Building Bazley's bound for ¹A₁′, ³E₁′ and ¹E₁′ in H₅³⁺ (regular pentagon, R = 1.25 bohr)

Two electrons move in the continuum around fixed nuclei: H(1), H(2), H(3), H(4) and H(5) go round a regular pentagon of side R, where R = 1.25. In atomic units Ĥ = h₁ + h₂ + 1/r₁₂, with h = −∇²/2 − 1/r_H(1) − 1/r_H(2) − 1/r_H(3) − 1/r_H(4) − 1/r_H(5). Energies omit the nuclear repulsion, 5·1/1.25 + 5·1/2.023 ≈ 6.472. The point group is D5h, with H(1) at (1.06, 0, 0) and the others placed by symmetry. In each of the sectors ¹A₁′ (totally symmetric), ³E₁′ (transforming like x) and ¹E₁′, the levels are E₀ ≤ E₁ ≤ …, with each multiplet counted once. Which configurations carry the lower bound on E₀?

Bounds are rounded outwards (lower ones down, upper ones up). Gaps and percentages come from the printed numbers.

The states of h below −0.59 are counted by the eigenvalues above 1 of its Birman–Schwinger kernel. Expanding that in 1425 Sturmians, with a bound on the rest, shows that eigenvalue number 30 is at most 0.959, so there are only 29: 5×a₁′ + 4×e₁′ + 4×a₂″ + 3×e₂′ + 2×e₁″ + e₂″. Gaussian orbitals |i⟩ approximate those, and 2×a₁′ + 2×e₂′ + e₁″ + e₁′ more, marked °, allow for correlation. Bounds on their residuals prove h ≥ Σ eᵢ|i⟩⟨i| − 0.59(1 − P), where P projects on all 39. These are the main ones used below, with their radius about the centre of charge and their e:

orbital | √⟨r²⟩ | e
1a₁′ | 1.17 | −3.471
1e₁′ | 1.51 | −2.546
2a₁′ | 2.54 | −1.544
1e₂′ | 2.1 | −1.543
3a₁′ | 2.6 | −1.239
2e₁′ | 3.3 | −1.171
4a₁′ | 4.6 | −0.855
3e₂′ | 4.1 | −0.808
3e₁′ | 3.9 | −0.759
4e₁′ | 5.7 | −0.682
6a₁′° | 3.2 | −0.450
5e₂′° | 3.0 | −0.371
5e₁′° | 3.3 | −0.202

Without repulsion a configuration has its bare energy, the sum of its e. A state with an electron outside P is only known to lie above −3.471 − 0.59 = −4.061, a ceiling on every bound from these orbitals. Bazley's projection restores part of the repulsion: by Cauchy–Schwarz, 1/r₁₂ is at least the operator that is (Q r₁₂ Q)⁻¹ on a set Q of configurations and 0 elsewhere, so that replacement lowers every level. A bound is set either by an eigenvalue of the matrix inside Q or by something left outside. Q starts from the lowest configuration. Each later step adds the lowest one outside if that holds the bound down, and otherwise the one that gains most at that step. The first few give a certificate: with their bare energies D on a diagonal and a rounded matrix M ≥ Q r₁₂ Q, completing squares in D + M⁻¹ − x leaves as many negative ones as there are eigenvalues below x. That is done with the exact M⁻¹ and shown rounded, without terms under 0.0005, and rounding M and x can leave it a little below the table's row for the same configurations. The conclusions use each table's last row, and not these short certificates.

¹A₁′ has 7·8/2 (a₁′⊗a₁′) + 5·6/2 (e₁′⊗e₁′) + 4·5/2 (a₂″⊗a₂″) + 5·6/2 (e₂′⊗e₂′) + 3·4/2 (e₁″⊗e₁″) + 1·2/2 (e₂″⊗e₂″) = 75 configurations. From above, 128 correlated Gaussians give −6.1710, which leaves 0.7710 to recover from bare (1a₁′)².

added to Q | its bare energy | bound set by | E₀ ≥ | recovered
(1a₁′)² | −3.471 − 3.471 = −6.942 | Q's matrix | −6.284 | 85.3%
(1e₁′)² | −2.546 − 2.546 = −5.092 | Q's matrix | −6.255 | 89.1%
1a₁′ 2a₁′ | −3.471 − 1.544 = −5.015 | Q's matrix | −6.238 | 91.3%
1a₁′ 6a₁′° | −3.471 − 0.450 = −3.921 | Q's matrix | −6.233 | 92.0%
1a₁′ 4a₁′ | −3.471 − 0.855 = −4.326 | Q's matrix | −6.224 | 93.1%
1e₁′ 2e₁′ | −2.546 − 1.171 = −3.717 | Q's matrix | −6.221 | 93.5%
1e₁′ 5e₁′° | −2.546 − 0.202 = −2.748 | Q's matrix | −6.218 | 93.9%
all 75 |  | Q's matrix | −6.197 | 96.6%

For the first three, with x = −6.239:

rows of M | rows of M⁻¹, to four decimals | diagonal of D + M⁻¹ − x
1.520  −0.422  −0.390 | 0.7218  0.1447  0.0927 | 0.0188
−0.422  1.904  0.314 | 0.1447  0.5651  −0.0475 | 1.7121
−0.390  0.314  2.548 | 0.0927  −0.0475  0.4125 | 1.6365

The quadratic form is about 1.712(v₂ + 0.085v₁ − 0.028v₃)² + 1.635(v₃ + 0.059v₁)² + 0.0009v₁². Outside Q nothing is below 1a₁′ 3a₁′ at −4.710, so E₀ ≥ −6.239, against the table's −6.238.

³E₁′ has 7·5 (a₁′⊗e₁′) + 5·5 (e₁′⊗e₂′) + 4·3 (a₂″⊗e₁″) + 5·4/2 (e₂′⊗e₂′) + 3·1 (e₁″⊗e₂″) = 85 configurations. From above, 128 correlated Gaussians give −5.4821, which leaves 0.5349 to recover from bare 1a₁′ 1e₁′.

added to Q | its bare energy | bound set by | E₀ ≥ | recovered
1a₁′ 1e₁′ | −3.471 − 2.546 = −6.017 | Q's matrix | −5.531 | 90.9%
1e₁′ 2a₁′ | −2.546 − 1.544 = −4.090 | Q's matrix | −5.521 | 92.7%
1e₁′ 1e₂′ | −2.546 − 1.543 = −4.089 | Q's matrix | −5.514 | 94.0%
1a₁′ 2e₁′ | −3.471 − 1.171 = −4.642 | Q's matrix | −5.510 | 94.8%
1a₁′ 5e₁′° | −3.471 − 0.202 = −3.673 | Q's matrix | −5.508 | 95.2%
1a₁′ 4e₁′ | −3.471 − 0.682 = −4.153 | Q's matrix | −5.506 | 95.5%
1e₁′ 6a₁′° | −2.546 − 0.450 = −2.996 | Q's matrix | −5.503 | 96.1%
all 85 |  | Q's matrix | −5.489 | 98.7%

For the first three, with x = −5.518:

rows of M | rows of M⁻¹, to four decimals | diagonal of D + M⁻¹ − x
2.07  −0.39  −0.30 | 0.5040  0.0657  0.0589 | 0.0050
−0.39  2.85  0.16 | 0.0657  0.3608  −0.0159 | 1.7888
−0.30  0.16  2.39 | 0.0589  −0.0159  0.4269 | 1.8559

The quadratic form is about 1.856(v₃ + 0.032v₁ − 0.009v₂)² + 1.789(v₂ + 0.037v₁)² + 0.0007v₁². Outside Q nothing is below 1a₁′ 2e₁′ at −4.642, so E₀ ≥ −5.518, against the table's −5.514.

¹E₁′ has 7·5 (a₁′⊗e₁′) + 5·5 (e₁′⊗e₂′) + 4·3 (a₂″⊗e₁″) + 5·6/2 (e₂′⊗e₂′) + 3·1 (e₁″⊗e₂″) + 1·2/2 (e₂″⊗e₂″) = 91 configurations. From above, 128 correlated Gaussians give −5.2105, which leaves 0.8065 to recover from bare 1a₁′ 1e₁′.

added to Q | its bare energy | bound set by | E₀ ≥ | recovered
1a₁′ 1e₁′ | −3.471 − 2.546 = −6.017 | Q's matrix | −5.332 | 84.9%
1e₁′ 1e₂′ | −2.546 − 1.543 = −4.089 | Q's matrix | −5.310 | 87.7%
1a₁′ 2e₁′ | −3.471 − 1.171 = −4.642 | Q's matrix | −5.297 | 89.3%
1a₁′ 5e₁′° | −3.471 − 0.202 = −3.673 | Q's matrix | −5.289 | 90.3%
1a₁′ 4e₁′ | −3.471 − 0.682 = −4.153 | Q's matrix | −5.281 | 91.3%
1e₁′ 5e₂′° | −2.546 − 0.371 = −2.917 | Q's matrix | −5.278 | 91.6%
1e₁′ 3e₂′ | −2.546 − 0.808 = −3.354 | Q's matrix | −5.274 | 92.1%
all 91 |  | Q's matrix | −5.246 | 95.6%

For the first three, with x = −5.298:

rows of M | rows of M⁻¹, to four decimals | diagonal of D + M⁻¹ − x
1.461  −0.382  −0.372 | 0.7337  0.1131  0.0773 | 0.0147
−0.382  2.347  0.191 | 0.1131  0.4456  −0.0132 | 1.6546
−0.372  0.191  3.253 | 0.0773  −0.0132  0.3170 | 0.9730

The quadratic form is about 1.655(v₂ + 0.068v₁ − 0.008v₃)² + 0.973(v₃ + 0.080v₁)² + 0.0007v₁². Outside Q nothing is below 1a₁′ 3e₁′ at −4.230, so E₀ ≥ −5.298, against the table's −5.297.

Taking out of the full Q every configuration with an orbital of one symmetry lowers the bounds by:

orbitals | ¹A₁′ | ³E₁′ | ¹E₁′
a₁′ | 0.745 (to bare (1a₁′)²) | 0.528 (to bare 1a₁′ 1e₁′) | 0.771 (to bare 1a₁′ 1e₁′)
e₁′ | 0.041 | 0.528 (to bare 1a₁′ 1e₁′) | 0.771 (to bare 1a₁′ 1e₁′)
e₂′ | 0.005 | 0.011 | 0.040
a₂″ | 0.006 | 0.002 | 0.007
e₁″ | 0.002 | 0.002 | 0.007
e₂″ | under 0.001 | under 0.001 | under 0.001

The full bounds took 24 s. In the vector that attains each (uncertified), the slack comes from the projected repulsion and from replacing h by e. Those two parts reach from the unrounded bound up to that vector's own true energy, and so need not add up to the gap to the Gaussians' upper bound. That gap is also given relative to the ionization energy (the ion's ground energy, from a separate trial function, less this level's upper bound: −3.470 + 6.171 = 2.701 for ¹A₁′, −3.470 + 5.482 = 2.012 for ³E₁′, −3.470 + 5.210 = 1.740 for ¹E₁′).

sector | leading weights | true − projected repulsion | ⟨h₁ + h₂⟩ − bare | gap
¹A₁′ | (1a₁′)² 0.977, (1e₁′)² 0.011, 1a₁′ 2a₁′ 0.0075 | 0.7282 − 0.6992 = 0.0290 | 0.0022 | 0.0260 (0.96%)
³E₁′ | 1a₁′ 1e₁′ 0.992, 1a₁′ 2e₁′ 0.0024, 1e₁′ 2a₁′ 0.0023 | 0.5183 − 0.5131 = 0.0052 | 0.0017 | 0.0069 (0.34%)
¹E₁′ | 1a₁′ 1e₁′ 0.969, 1a₁′ 2e₁′ 0.015, 1e₁′ 1e₂′ 0.0084 | 0.7570 − 0.7170 = 0.0400 | 0.0032 | 0.0355 (2.0%)